Delsarte–Yudin and Cohn–Woo three-point bounds for 63 particles on the sphere S⁶ with the Yukawa repulsion exp(−1.2r)/r

N = 63 classical particles lie on the unit sphere in ℝ⁷, and r is the chord between two. The energy E sums exp(−1.2r)/r over all 1953 pairs, and E₀ is its minimum.

Bounds are rounded outwards (lower ones down, upper ones up). The percentages that pairs and triples leave or close come from the printed bounds, and shares of the slack are rounded so that they add up.

Write exp(−1.2r)/r as f(t), with t = x·y = 1 − r²/2. The zonal polynomials of S⁶ are P₁ = t, P₂ = (7t² − 1)/6, P₃ = (3t³ − t)/2, P₄ = (33t⁴ − 18t² + 1)/16, P₅ = (143t⁵ − 110t³ + 15t)/48, P₆ = (143t⁶ − 143t⁴ + 33t² − 1)/32, … By the addition theorem, each structure factor S_k = 1 + (2/63) Σ_pairs P_k(t) is a sum of squares. For h = Σ c_k P_k,
E = 1984.5 c₀ − 31.5 h(1) + Σ_pairs (f − h) + 31.5 Σ_(k≥1) c_k S_k,
so E₀ ≥ 1984.5 c₀ − 31.5 h(1) if h ≤ f and c₁, c₂, … ≥ 0.

Where should h touch f? The uniform moments are ⟨t^j⟩ = 0, 1/7, 0, 1/21, 0, 5/231, … If S₁ to S_m vanished, a particle's 62 partners would have Σ t^j = 63⟨t^j⟩ − 1 = −1, 8, −1, 2, −1, 4/11, … up to j = m. Rule m, the Gauss or Radau quadrature for these sums, puts w partners at each root t of a polynomial. As f's derivatives are nonnegative, its Hermite interpolant there is an h ≤ f. Each has c_k ≥ 0, and proves E₀ ≥ 31.5 Σ w f. The last column is the rule's own 1 + Σ w P_(m+1)(t), which no real configuration can make negative. All entries are calculated from the unrounded t and w.
m | polynomial | t (w) | f(t) | lower bound | S_(m+1)
1 | 62t + 1 | −0.016 (62) | 0.1268 | 247.6 | −9.3
2 | (t + 1)(61t − 7) | −1 (7.28), 0.115 (54.72) | 0.04536, 0.1522 | 272.8 | −9.3
3 | 55t² + 6t − 7 | −0.415 (27.7), 0.306 (34.3) | 0.07892, 0.2066 | 292.05 | −1.8
4 | (t + 1)(63t² − 2t − 7) | −1 (1.24), −0.318 (31.46), 0.350 (29.3) | 0.04536, 0.08780, 0.2231 | 294.664 | −0.57
5 | 12t³ + 9t² − 2t − 1 | −0.830 (2.83), −0.279 (31.17), 0.359 (28) | 0.05264, 0.09168, 0.2271 | 295.019 | 2.8
At m = 6, the rule has a root outside (−1, 1). Rule 5 has S₇ = 1.7, S₈ = −0.29, S₉ = 0.80, S₁₀ = 1.3, S₁₁ = 1.2. Imposing S_k ≥ 0 up to k = 20 gives 295.029.

For an explicit h of degree 5, round the nodes to −0.85, −0.85, −0.3, −0.3, 0.35, 0.35 (doubled where h is tangent). Calculated unrounded and shown to 6 decimals, f's divided differences are
order 0: 0.051694, 0.051694, 0.089573, 0.089573, 0.223266, 0.223266
order 1: 0.046221, 0.068871, 0.101113, 0.205681, 0.406723
order 2: 0.041183, 0.05862, 0.160874, 0.309296
order 3: 0.031704, 0.085211, 0.228342
order 4: 0.04459, 0.119276
order 5: 0.062238
h = 0.051694 + 0.046221(t + 0.85) + 0.041183(t + 0.85)² + 0.031704(t + 0.85)²(t + 0.3) + 0.04459(t + 0.85)²(t + 0.3)² + 0.062238(t + 0.85)²(t + 0.3)²(t − 0.35)
= 0.129091 + 0.17273t + 0.182886t² + 0.19821t³ + 0.165954t⁴ + 0.062238t⁵
= 0.16312 + 0.24823 P₁ + 0.234348 P₂ + 0.164057 P₃ + 0.080463 P₄ + 0.020891 P₅.
Here f − h = (t + 0.85)²(t + 0.3)²(t − 0.35)² f⁽⁶⁾(ξ)/720 ≥ 0, h(1) = 0.91111 and E₀ ≥ 295.01.

Could real particles follow rule 5? Call its shells A, B, C. The polynomials ℓ_a = Σ ℓ_ak P_k that are 1 on shell a and 0 on the others are 0.0648 − 0.122 P₁ + 1.3097 P₂, 0.4418 − 1.3384 P₁ − 2.4381 P₂, 0.4934 + 1.4604 P₁ + 1.1284 P₂. Sums of their products would be uniform averages, so a pair in shell c, at t, would carry 63 Σ ℓ_ak ℓ_bk P_k(t)/n_k − ℓ_a(1)δ_bc − ℓ_b(1)δ_ac triangles with the other sides a and b, where n_k = 1, 7, 27 counts harmonics. The table uses the unrounded t and ℓ, and takes each triangle on one of its sides.
ab on c | Gram determinant | count
AA on A | −2.209 | 0.197
AB on A | −0.84 | −0.824
AC on A | −0.011 | 2.459
BB on A | 0.026 | 7.749
BC on A | 0.271 | 24.242
CC on A | −0.161 | 1.3
BB on B | 0.722 | 13.412
BC on B | 0.771 | 16.051
CC on B | 0.592 | 9.747
CC on C | 0.705 | 16.02
The count is negative for AB on A. The count is positive, although a negative determinant forbids the triangle, for AA on A, AC on A and CC on A.

For three distinct particles x, y, z let u = x·y, v = x·z, p = y·z − uv and q = (1 − u²)(1 − v²). The zonal polynomials of the azimuths about x become Q₀ = 1, Q₁ = p, Q₂ = (6p² − q)/5, Q₃ = (8p³ − 3pq)/5, Q₄ = (80p⁴ − 48p²q + 3q²)/35, Q₅ = (24p⁵ − 20p³q + 3pq²)/7, … Averaged over triples, M_k[i, j] = 61⟨u^i v^j Q_k⟩ + ⟨u^(i+j) (1 − u²)^k⟩ is positive semidefinite, by the same addition theorem, and the Gram determinant requires q ≥ p². A semidefinite program adds this up to total degree D, and interval arithmetic verifies its bound.
D | moments | nearest shells t (w) with w > 0.06, uncertified | lower bound | seconds
10 | 66 | −1 (0.5), −0.85 (0.9), −0.48 (8.1), −0.23 (25), 0.36 (27.4) | 295.127 | 1.2
12 | 101 | …, −0.94 (0.8), −0.45 (11.3), −0.22 (21.2), 0.15 (2.6), 0.37 (25.6) | 295.198 | 3.8
14 | 146 | …, −0.5 (4.6), −0.34 (17.4), −0.12 (11.6), 0.27 (4.6), 0.38 (22.6) | 295.228 | 16
16 | 203 | …, −0.38 (22.3), −0.25 (2.7), −0.01 (10.9), 0.37 (21.8), 0.41 (3.2) | 295.269 | 33

The best of 1000 numerical descents has, numerically, 19 kinds of site, with t from −1 to 0.534. Its verified energy gives 295.269 ≤ E₀ ≤ 295.521. Random positions average 331.02, so the correlation energy (the amount that the upper bound saves) is 35.50. Pairs alone leave 1.4% of the correlation energy. Triples close 19.9% of that at D = 10, 34.3% at D = 12, 40.4% at D = 14 and 48.8% at D = 16, leaving 0.71%.

At D = 12 the gain over pairs (uncertified) falls to 81% without M₀, 43% without M₁, 50% without M₂ and 74% without M₃. It stays above 95% without any one of q ≥ p², M₄ and M₅. These tests don't cover the other constraints. At D = 16, S₁ to S₉ are 0, 0.00010, 0, 0.00032, 0.013, 3.4, 0.13, 1.4, 0.039 in the relaxed optimum (where 0 means under 10⁻⁴) and 7.7×10⁻⁸, 0.00028, 0.0027, 0.023, 0.050, 3.4, 0.11, 1.3, 0.082 in the trial. On the trial, the certificate's slack comes from penalized triangles (36%), M₄ (21%), M₃ (15%), M₂ (15%), M₀ (6%) and smaller terms (7%). No pair's slack can exceed the gap, so interval bounds on it show that a ground state has every r ≥ 0.32.